Four bosons in a triple well, in one dimension

Four bosons (ħ = m = 1) move in the continuum on the whole line, in the potential v(x) = −5.5/cosh²((x + 2.5)/0.75) − 6/cosh²(x/0.75) − 5.5/cosh²((x − 2.5)/0.75). They have the Gaussian repulsion w(r) = 2 exp(−4r²). E is the lowest level, and E′ the second level.

Bounds, including those on v, orbital energies and Onsager's cost, are rounded outwards (lower ones down, upper ones up). Gaps come from the printed numbers.

Cutting the line at ±6 with Neumann conditions can only lower E, and v ≥ −0.002 outside. With one, two, three or four particles out there, their repulsion dropped and the rest bounded as below, the energy is at least −11.719 − 0.002 = −11.721, −7.975 − 2 × 0.002 = −7.979, −4.205 − 3 × 0.002 = −4.211 or −4 × 0.002 = −0.008. So a lower bound for |x| < 6 holds on the whole line, up to −11.721.

Inside the cuts, orbitals 1 to 7 have energies of at least −4.205, −3.753, −3.738, −1.622, −1.102, −0.639, 0.012. Dropping w gives E ≥ −4 × 4.205 = −16.820.

Onsager: w is positive definite, so the four particles with countercharges 0.6, 1 and 0.6 at −2.5, 0 and 2.5 have energy ≥ 0, self-terms included. In place of their repulsion, v gains 0.6w(|x + 2.5|) + w(|x|) + 0.6w(|x − 2.5|), at a cost of ½(4 + 0.6² + 1² + 0.6²)w(0) + 1.2w(2.5) + 0.36w(5) ≤ 5.721. The new levels inside the cuts give E ≥ −4 × 3.090 − 5.721 = −18.081, worse than dropping w.

A preliminary trial state gives E ≤ −14.95. Bazley's inequality w ≥ P[P(w + c)⁻¹P]⁻¹P − c holds for any projection P and shift c > 0. If P keeps the orbital products with energy under the cutoff −14.95 + 6c, all others stay at or above −14.95, and a finite matrix gives the bound. Projected singly, the pairs in the orbitals (1,1,1,1), even or odd under exchange, would trade means for harmonic means:
pair | number | ⟨w⟩ | 1/⟨1/(w + 0.2)⟩ − 0.2
(1,1) even | 6 | 0.991 | 0.412
First order is about −16.820 + 6 × 0.991 ≈ −10.874. The cutoff −13.75 keeps 18 states and gives −15.483. The best trial state's main configurations in the first eight orbitals have these uncertified weights.
orbitals | energy | in that matrix's lowest state | in the best trial state (hard-wall orbitals)
(1,1,3,3) | −2 × 4.205 − 2 × 3.738 = −15.886 | 0.4090 | 0.4483
(1,1,2,2) | −2 × 4.205 − 2 × 3.753 = −15.916 | 0.3696 | 0.4156
(1,1,1,3) | −3 × 4.205 − 3.738 = −16.353 | 0.2057 | 0.1093
(1,1,1,1) | −4 × 4.205 = −16.820 | 0.0150 | 0.0044
(1,3,3,3) | −4.205 − 3 × 3.738 = −15.419 | under 0.0001 | 0.0038
(1,2,2,3) | −4.205 − 2 × 3.753 − 3.738 = −15.449 | 0.0002 | 0.0021
(1,2,2,7) | −4.205 − 2 × 3.753 + 0.012 = −11.699 | left out | 0.0019
all others | – | 0.0005 | 0.0146

Rayleigh–Ritz with walls at ±6 gives upper bounds, and gaps are relative to w's effect, 1.84.
c | cutoff | Neumann states | lower | upper | gap | time
0.2 | −13.75 | 18 | −15.49 | −14.91 | 32% | 40 ms
0.5 | −11.95 | 48 | −15.29 | −14.91 | 21% | 50 ms
1 | −8.95 | 163 | −15.12 | −14.96 | 8.7% | 70 ms
2 | −2.95 | 879 | −15.019 | −14.983 | 2.0% | 0.45 s
At the fixed cutoff −8.95, c = 0.05 gives −15.50, c = 0.5 gives −15.19, c = 1 gives −15.12 and c = 1.1 gives only the omitted states' −8.95 − 6 × 1.1 = −15.55. Altogether −15.019 ≤ E ≤ −14.983.

The same method encloses the other states.
state | bound without w (inside the cuts) | main orbitals and weight | lower | upper | minus E
second level | −16.368 | (1,2,2,2), 70% | −14.540 | −14.504 | [0.443, 0.515]
third level | −16.353 | (1,3,3,3), 61% | −14.455 | −14.415 | [0.528, 0.604]

Other repulsions give:
w | E | E′ − E
0.2 exp(−4r²) | [−16.2723, −16.2693] | [0.1993, 0.2043]
0.5 exp(−4r²) | [−15.804, −15.789] | [0.126, 0.161]
exp(−4r²) | [−15.484, −15.458] | [0.358, 0.428]
3 exp(−4r²) | [−14.67, −14.55] | [0.36, 0.61]